IMS localization for one electron and a row of nuclei

(a) One electron has H = −∇² − Σ2Zᵢ/rᵢ in Rydberg units, with fixed charges Z = (1, 3, 3) on a line at x = (0, 9/2, 15/2). Enclose its lowest energy E₀, without the nuclei's repulsion.
(b) As in (a), with x = (0, 6, 10).
(c) As in (a), with x = (0, 15, 25).

Bounds are rounded outwards (lower ones down, upper ones up), and each ramp's cost is rounded up. Percentage gaps come from the rounded numbers as printed.

(a) Sharing the kinetic energy in proportion to the charges gives the united atom's energy. The united atom gives E₀ ≥ −(1 + 3 + 3)² = −49. To use the distances, write H = ΣJHJ − Σ|∇J|² for cut-offs J on overlapping slabs, with ΣJ² = 1. A cosine ramp of width w costs π²/(4w²) < 5/(2w²), and a slab pays for its narrower ramp. With the kinetic energy a slab's own nucleus gives at least −Z², and each other one at least −2Z over its distance from the slab.

With the ramps on [3, 4] and [11/2, 13/2], the slabs give
  around x = 0: −1 − 12 − 12/7 − 5/2 = −241/14 > −17.3
  around x = 9/2: −9 − 2/3 − 6 − 5/2 = −109/6 > −18.2
  around x = 15/2: −9 − 4/11 − 6 − 5/2 = −393/22 > −17.9
and E₀ is at least the least of these.

The 1s state of charge Z has ⟨1/r⟩ = 1/R − (1/R + Z)e^(−2ZR) about a point at distance R. The 1s state at x = 9/2 gives E₀ ≤ −9 − 4/9 + 58e^(−27)/9 − 2 + 20e^(−18) < −11.4.

So −18.2 ≤ E₀ ≤ −11.4, a gap of 60% of the upper bound's size.

(b) The united atom gives E₀ ≥ −(1 + 3 + 3)² = −49.

With the ramps on [4, 11/2] and [29/4, 35/4], the slabs give
  around x = 0: −1 − 12 − 4/3 − 10/9 = −139/9 > −15.5
  around x = 6: −9 − 1/2 − 24/5 − 10/9 = −1387/90 > −15.5
  around x = 10: −9 − 8/29 − 24/5 − 10/9 = −19819/1305 > −15.2
and E₀ is at least the least of these.

The 1s state at x = 6 gives E₀ ≤ −9 − 1/3 + 19e^(−36)/3 − 3/2 + 39e^(−24)/2 < −10.8.

So −15.5 ≤ E₀ ≤ −10.8, a gap of 44% of the upper bound's size.

(c) The united atom gives E₀ ≥ −(1 + 3 + 3)² = −49.

With the ramps on [12, 14] and [19, 21], the slabs give
  around x = 0: −1 − 6 − 6/11 − 5/8 = −719/88 > −8.18
  around x = 15: −9 − 1/6 − 3/2 − 5/8 = −271/24 > −11.30
  around x = 25: −9 − 2/19 − 3/2 − 5/8 = −1707/152 > −11.24
and E₀ is at least the least of these.

The 1s state at x = 15 gives E₀ ≤ −9 − 2/15 + 92e^(−90)/15 − 3/5 + 93e^(−60)/5 < −9.73.

So −11.30 ≤ E₀ ≤ −9.73, a gap of 16% of the upper bound's size.